A lower bound worked in full for borylallene (H₂BCHCCH₂), (4e, 4o)

The model geometry is Cs, with these bond lengths in Å: C1–C2 1.29; C2–C3 1.31; B–C3 1.54; C1–H1, C1–H2 1.08; C3–H3 1.08; B–H4 1.17; B–H5 1.17. Angles: C1–C2–C3 180°, C2–C3–B 121°, H3–C3–B 120°, H4–B–C3 120°, H5–B–C3 120°, H1–C1–C2 122°. Dihedrals: H1–C1–C3–B −89°, C2–C3–B–H4 180°, H5–B–C3–C2 0°, H3–C3–B–H4 0°. H is the Coulomb Hamiltonian of 4 electrons in the 4 natural orbitals of a ¹A′ CASSCF/def2-SVP solution, with 12 inner orbitals (11 a′, 1 a″) kept full.

Orbitals (Cs labels; main atomic weights):
1 (a′): π(C1–C2); C1 2p 54%, C2 2p 45%
2 (a″): π(C2–C3); C3 2p 52%, C2 2p 41%
3 (a″): π*(C2–C3); C2 2p 54%, C3 2p 37%
4 (a′): π*(C1–C2); C2 2p 51%, C1 2p 46%

With E_pq = Σ_σ a†_pσ a_qσ, and leaving out the constant energy of the nuclei and inner orbitals, H = Σ h_pq E_pq + ½ Σ (pq|rs)(E_pq E_rs − δ_qr E_ps). The integrals below, rounded to whole millihartrees (mEh), define this finite model, whose lower bounds say nothing about the continuum. Those not related to them by permutation symmetry are zero.
h₁₁ = −1487, h₂₂ = −1463, h₃₃ = −1227, h₄₄ = −1201, h₁₄ = 150, h₂₃ = −163
(11|11) = 467, (22|22) = 441, (33|33) = 470, (44|44) = 498, (11|22) = 311, (11|33) = 349, (11|44) = 469, (22|33) = 441, (22|44) = 336, (33|44) = 376
(12|12) = 6, (13|13) = 9, (14|14) = 137, (23|23) = 127, (24|24) = 7, (34|34) = 11
(11|14) = 6, (11|23) = 90, (12|13) = 7, (12|24) = −6, (12|34) = −7, (13|24) = −7, (13|34) = −9, (14|22) = −83, (14|23) = −23, (14|33) = −89, (14|44) = −9, (22|23) = −4, (23|33) = 27, (23|44) = 93, (24|34) = 8

Enclose its lowest singlet energy E by a trial state and a certificate short enough to check.

Energy bounds are rounded outwards (lower ones down, upper ones up), and floors on eigenvalues and the certificate's constant are rounded down. Gaps come from the printed energies.

The determinant Φ with occupations |2200⟩ has E₀ = 2h₁₁ + 2h₂₂ + (11|11) + (22|22) + 4(11|22) − 2(12|12) = −3760. These orthogonal functions have its spin:
E₄₁²Φ/2, with coupling to Φ (14|14) = 137, lies −2h₁₁ + 2h₄₄ − (11|11) + (44|44) − 4(11|22) + 4(22|44) + 2(12|12) − 2(24|24) = 701 above it
E₃₂²Φ/2, with coupling to Φ (23|23) = 127, lies −2h₂₂ + 2h₃₃ − (22|22) + (33|33) − 4(11|22) + 4(11|33) + 2(12|12) − 2(13|13) = 647 above it
E₃₁²E₄₂²Φ/4, with coupling to Φ 0
On Φ and these, H − E₀ has the lower triangle [0; 137, 701; 127, 0, 647; 0, 127, 137, 1354]. The coefficients 1, −0.19, −0.19, 0.04 give E ≤ −3760 − 53.5036/1.0738 ≤ −3809.82. Full CI, which is numerically exact, gives E ≤ −3811.157, so the correlation energy E₀ − E is 51.157 mEh.

On 4 electrons, H is a sum over pairs of K = (h + h′)/3 + v, where h and h′ act on the pair's two electrons and v is their repulsion. A singlet has on average 3 singlet and 3 triplet pairs. Each costs at least K's lowest eigenvalue for its spin (the D condition). The normalized pair 11 has 2×(−1487)/3 + 467 = −524.3, and 12 has (−1487 − 1463)/3 + 311 ± 6. Here are K's blocks, as rounded lower triangles, each with a floor on its eigenvalues that was proved by exact elimination.
Singlet 11, 14, 22, 23, 33, 44: [−524.3; 79.2, −290.0; 6.0, −8.5, −534.3; 9.9, −14.0, −82.5, −328.7; 9.0, −12.7, 127.0, −38.7, −348.0; 137.0, 58.0, 7.0, 11.3, 11.0, −302.7] ≥ −611.3
Singlet 12, 13, 24, 34: [−666.3; 42.7, −546.7; −39.0, −30.0, −545.0; −30.0, −48.0, 46.7, −422.3] ≥ −686.3
Triplet 12, 13, 24, 34: [−678.3; 28.7, −564.7; 27.0, 16.0, −559.0; 16.0, 30.0, 30.7, −444.3] ≥ −689.3
Triplet 14: −564.0
Triplet 23: at least −582.7
So E ≥ −3×686.3 − 3×689.3 = −4126.8, a gap of 617% of the correlation energy.

Holes give the Q condition. The full shell has the Fock elements F₁₁ = −1487 + 467 + 2×311 − 6 + 2×349 − 9 + 2×469 − 137 = 1086, F₂₂ = −1463 + 441 + 2×311 − 6 + 2×441 − 127 + 2×336 − 7 = 1014, F₃₃ = −1227 + 470 + 2×349 − 9 + 2×441 − 127 + 2×376 − 11 = 1428, F₄₄ = −1201 + 498 + 2×469 − 137 + 2×336 − 7 + 2×376 − 11 = 1504, F₁₄ = −182 and F₂₃ = 211, and the energy tr(h + F) = −346. Its 4 holes have −F for h and the same repulsion, and form 3 singlet and 3 triplet pairs.
Singlet 11, 14, 22, 23, 33, 44: [−257.0; 94.3, −257.3; 6.0, −8.5, −235.0; 9.9, −14.0, −105.1, −246.0; 9.0, −12.7, 127.0, −61.3, −482.0; 137.0, 73.1, 7.0, 11.3, 11.0, −504.7] ≥ −570.2
Singlet 12, 13, 24, 34: [−383.0; 26.7, −480.0; −28.3, −30.0, −496.3; −30.0, −37.3, 30.7, −590.3] ≥ −607.4
Triplet 12, 13, 24, 34: [−395.0; 12.7, −498.0; 16.3, 16.0, −510.3; 16.0, 19.3, 14.7, −612.3] ≥ −617.6
Triplet 14: at least −531.4
Triplet 23: −500.0
So E ≥ −346 − 3×607.4 − 3×617.6 = −4021.0, a gap of 410%.

Subtracting squares first does better. Let γ_pq = ⟨E_pq⟩ and Γ_pq,rs = Σ_στ ⟨a†_pσ a†_qτ a_sτ a_rσ⟩ = Γ_qp,sr = Γ_rs,pq in a real state, so that ⟨H⟩ = Σ h_pq γ_pq + ½ Σ (pr|qs) Γ_pq,rs. ‖B‖² is ⟨B†B⟩ summed over any spin components, P†_pq = a†_p↑a†_q↓ + a†_q↑a†_p↓ (one term if p = q), and σ_pq = a†_p σ a_q with Pauli's matrices.
s₁ = ‖P†₂₂ − 0.53P†₂₃ + 0.2P†₃₃‖² = 1.6018 − 1.2809γ₂₂ − 0.3209γ₃₃ + 1.272γ₂₃ + 0.5Γ₂₂,₂₂ + 0.2809Γ₂₃,₂₃ + 0.2809Γ₂₃,₃₂ + 0.02Γ₃₃,₃₃ − 1.06Γ₂₂,₂₃ + 0.2Γ₂₂,₃₃ − 0.212Γ₂₃,₃₃
s₂ = ‖P†₁₁ + 0.57P†₁₄ + 0.18P†₄₄‖² = 1.6822 − 1.3249γ₁₁ − 0.3573γ₄₄ − 1.3452γ₁₄ + 0.5Γ₁₁,₁₁ + 0.3249Γ₁₄,₁₄ + 0.3249Γ₁₄,₄₁ + 0.0162Γ₄₄,₄₄ + 1.14Γ₁₁,₁₄ + 0.18Γ₁₁,₄₄ + 0.2052Γ₁₄,₄₄
s₃ = ‖σ₂₃ + 0.21σ₁₄ − 0.2σ₃₂ − 0.02σ₄₁‖² = 0.0012γ₁₁ + 0.12γ₂₂ + 3γ₃₃ + 0.1323γ₄₄ − 0.089Γ₁₄,₁₄ − 0.0445Γ₁₄,₄₁ − 2.08Γ₂₃,₂₃ − 1.04Γ₂₃,₃₂ + 0.0252Γ₁₁,₄₄ + 0.248Γ₁₂,₃₄ + 0.124Γ₁₂,₄₃ − 0.856Γ₁₃,₂₄ − 0.428Γ₁₃,₄₂ + 1.2Γ₂₂,₃₃
s₄ = ‖E₁₄ − 0.45E₂₃ + 0.21E₄₁ − 0.16E₃₂‖² = 0.0441γ₁₁ + 0.0256γ₂₂ + 0.2025γ₃₃ + γ₄₄ + 1.0441Γ₁₄,₄₁ + 0.2281Γ₂₃,₃₂ + 0.42Γ₁₁,₄₄ − 0.509Γ₁₂,₄₃ − 0.9672Γ₁₃,₄₂ + 0.144Γ₂₂,₃₃
s₅ = ‖σ₁₄ − 0.21σ₂₃ − 0.19σ₄₁ + 0.06σ₃₂‖² = 0.1083γ₁₁ + 0.0108γ₂₂ + 0.1323γ₃₃ + 3γ₄₄ − 2.0722Γ₁₄,₁₄ − 1.0361Γ₁₄,₄₁ − 0.0954Γ₂₃,₂₃ − 0.0477Γ₂₃,₃₂ + 1.14Γ₁₁,₄₄ − 0.3996Γ₁₂,₃₄ − 0.1998Γ₁₂,₄₃ + 0.8856Γ₁₃,₂₄ + 0.4428Γ₁₃,₄₂ + 0.0756Γ₂₂,₃₃
s₆ = ‖E₂₁ − 0.7E₂₄ − 0.54E₃₄ + 0.17E₃₁‖² = 1.0289γ₁₁ + 0.7816γ₄₄ − 1.5836γ₁₄ + Γ₁₂,₂₁ + 0.0289Γ₁₃,₃₁ + 0.49Γ₂₄,₄₂ + 0.2916Γ₃₄,₄₃ − 1.4Γ₁₂,₂₄ + 0.34Γ₁₂,₃₁ − 0.238Γ₁₂,₃₄ − 1.08Γ₁₃,₂₄ − 0.1836Γ₁₃,₃₄ + 0.756Γ₂₄,₄₃
s₇ = ‖P†₁₁ + 0.25P†₂₂ + 0.2P†₄₄‖² = 1.1025 − γ₁₁ − 0.0625γ₂₂ − 0.04γ₄₄ + 0.5Γ₁₁,₁₁ + 0.03125Γ₂₂,₂₂ + 0.02Γ₄₄,₄₄ + 0.25Γ₁₁,₂₂ + 0.2Γ₁₁,₄₄ + 0.05Γ₂₂,₄₄
s₈ = ‖E₂₄ + 0.5E₂₁ − 0.34E₃₄ + 0.1E₃₁‖² = 0.26γ₁₁ + 1.1156γ₄₄ + 0.932γ₁₄ + 0.25Γ₁₂,₂₁ + 0.01Γ₁₃,₃₁ + Γ₂₄,₄₂ + 0.1156Γ₃₄,₄₃ + Γ₁₂,₂₄ + 0.1Γ₁₂,₃₁ + 0.2Γ₁₂,₃₄ − 0.34Γ₁₃,₂₄ − 0.068Γ₁₃,₃₄ − 0.68Γ₂₄,₄₃
s₉ = ‖E₂₃ + 0.47E₁₄ + 0.17E₃₂ + 0.02E₄₁‖² = 0.0004γ₁₁ + 0.0289γ₂₂ + γ₃₃ + 0.2209γ₄₄ + 0.2213Γ₁₄,₄₁ + 1.0289Γ₂₃,₃₂ + 0.0188Γ₁₁,₄₄ + 0.1998Γ₁₂,₄₃ + 0.9468Γ₁₃,₄₂ + 0.34Γ₂₂,₃₃

In ⟨H⟩ − 150.8s₁ − 134s₂ − 29s₃ − 88s₄ − 37.3s₅ − 16s₆ − 13.2s₇ − 11s₈ − 37s₉, these coefficients change:
constant: −1.6018×150.8 − 1.6822×134 − 1.1025×13.2 ≥ −481.52
γ₁₁: −1487 + 1.3249×134 − 0.0012×29 − 0.0441×88 − 0.1083×37.3 − 1.0289×16 + 13.2 − 0.26×11 − 0.0004×37 ≈ −1323.56
γ₂₂: −1463 + 1.2809×150.8 − 0.12×29 − 0.0256×88 − 0.0108×37.3 + 0.0625×13.2 − 0.0289×37 ≈ −1276.22
γ₃₃: −1227 + 0.3209×150.8 − 3×29 − 0.2025×88 − 0.1323×37.3 − 37 ≈ −1325.36
γ₄₄: −1201 + 0.3573×134 − 0.1323×29 − 88 − 3×37.3 − 0.7816×16 + 0.04×13.2 − 1.1156×11 − 0.2209×37 ≈ −1389.28
γ₁₄: 300 + 1.3452×134 + 1.5836×16 − 0.932×11 ≈ 495.34
γ₂₃: −326 − 1.272×150.8 ≈ −517.82
Γ₁₁,₁₁: 233.5 − 0.5×134 − 0.5×13.2 = 159.9
Γ₁₂,₂₁: 6 − 16 − 0.25×11 = −12.75
Γ₁₃,₃₁: 9 − 0.0289×16 − 0.01×11 ≈ 8.43
Γ₁₄,₁₄: 469 − 0.3249×134 + 0.089×29 + 2.0722×37.3 ≈ 505.34
Γ₁₄,₄₁: 137 − 0.3249×134 + 0.0445×29 − 1.0441×88 + 1.0361×37.3 − 0.2213×37 ≈ 33.33
Γ₂₂,₂₂: 220.5 − 0.5×150.8 − 0.03125×13.2 ≈ 144.69
Γ₂₃,₂₃: 441 − 0.2809×150.8 + 2.08×29 + 0.0954×37.3 ≈ 462.52
Γ₂₃,₃₂: 127 − 0.2809×150.8 + 1.04×29 − 0.2281×88 + 0.0477×37.3 − 1.0289×37 ≈ 58.44
Γ₂₄,₄₂: 7 − 0.49×16 − 11 = −11.84
Γ₃₃,₃₃: 235 − 0.02×150.8 ≈ 231.98
Γ₃₄,₄₃: 11 − 0.2916×16 − 0.1156×11 ≈ 5.06
Γ₄₄,₄₄: 249 − 0.0162×134 − 0.02×13.2 ≈ 246.57
Γ₁₁,₁₄: 12 − 1.14×134 = −140.76
Γ₁₁,₂₂: 6 − 0.25×13.2 = 2.7
Γ₁₁,₄₄: 137 − 0.18×134 − 0.0252×29 − 0.42×88 − 1.14×37.3 − 0.2×13.2 − 0.0188×37 ≈ 29.33
Γ₁₂,₂₄: −12 + 1.4×16 − 11 = −0.6
Γ₁₂,₃₁: 14 − 0.34×16 − 0.1×11 = 7.46
Γ₁₂,₃₄: −14 − 0.248×29 + 0.3996×37.3 + 0.238×16 − 0.2×11 ≈ −4.68
Γ₁₂,₄₃: −46 − 0.124×29 + 0.509×88 + 0.1998×37.3 − 0.1998×37 ≈ −4.74
Γ₁₃,₂₄: −14 + 0.856×29 − 0.8856×37.3 + 1.08×16 + 0.34×11 ≈ −1.19
Γ₁₃,₃₄: −18 + 0.1836×16 + 0.068×11 ≈ −14.31
Γ₁₃,₄₂: −46 + 0.428×29 + 0.9672×88 − 0.4428×37.3 − 0.9468×37 ≈ −0.02
Γ₁₄,₄₄: −18 − 0.2052×134 ≈ −45.5
Γ₂₂,₂₃: −8 + 1.06×150.8 ≈ 151.85
Γ₂₂,₃₃: 127 − 0.2×150.8 − 1.2×29 − 0.144×88 − 0.0756×37.3 − 0.34×37 ≈ 33.97
Γ₂₂,₄₄: 7 − 0.05×13.2 = 6.34
Γ₂₃,₃₃: 54 + 0.212×150.8 ≈ 85.97
Γ₂₄,₄₃: 16 − 0.756×16 + 0.68×11 ≈ 11.38
Sharing each, unrounded, among its equal moments gives new integrals, and a new K.
Singlet 11, 14, 22, 23, 33, 44: [−562.57; 17.22, −365.61; 2.70, −8.49, −561.44; 9.90, −14.00, −14.68, −346.24; 9.00, −12.73, 33.97, −61.26, −419.61; 29.33, 84.58, 6.34, 11.31, 11.00, −433.06] ≥ −569.72
Singlet 12, 13, 24, 34: [−568.34; 7.43, −525.55; −0.74, −0.61, −564.34; −4.71, −13.60, 12.39, −523.82] ≥ −569.74
Triplet 12, 13, 24, 34: [−542.84; −0.03, −542.40; 0.14, −0.58, −540.66; 0.03, −0.71, 1.01, −533.94] ≥ −542.86
Triplet 14: at least −432.28
Triplet 23: at least −463.12
So E ≥ −481.52 − 3×569.74 − 3×542.86 = −3819.32, a gap of 16%, and with the short trial state −3819.32 ≤ E ≤ −3809.82.

What each square buys, with the weights optimized afresh each time:
square | E ≥ with those up to it | E ≥ with all but it
s₁ | −3942.0 | −3923.1
s₂ | −3884.5 | −3908.2
s₃ | −3868.5 | −3824.8
s₄ | −3848.5 | −3848.4
s₅ | −3839.9 | −3835.9
s₆ | −3829.7 | −3831.8
s₇ | −3824.8 | −3826.7
s₈ | −3820.9 | −3823.5
s₉ | −3819.1 | −3820.9

A semidefinite program over all squares of aa, a†a† and a†a (DQG) certifies −3812.469 (a gap of 2.6%, in 0.03 s). Adding T1 and T2′, the sums of two squares of cubic operators whose three-electron terms cancel, gives −3811.172 (a gap of 0.029%, in 0.06 s).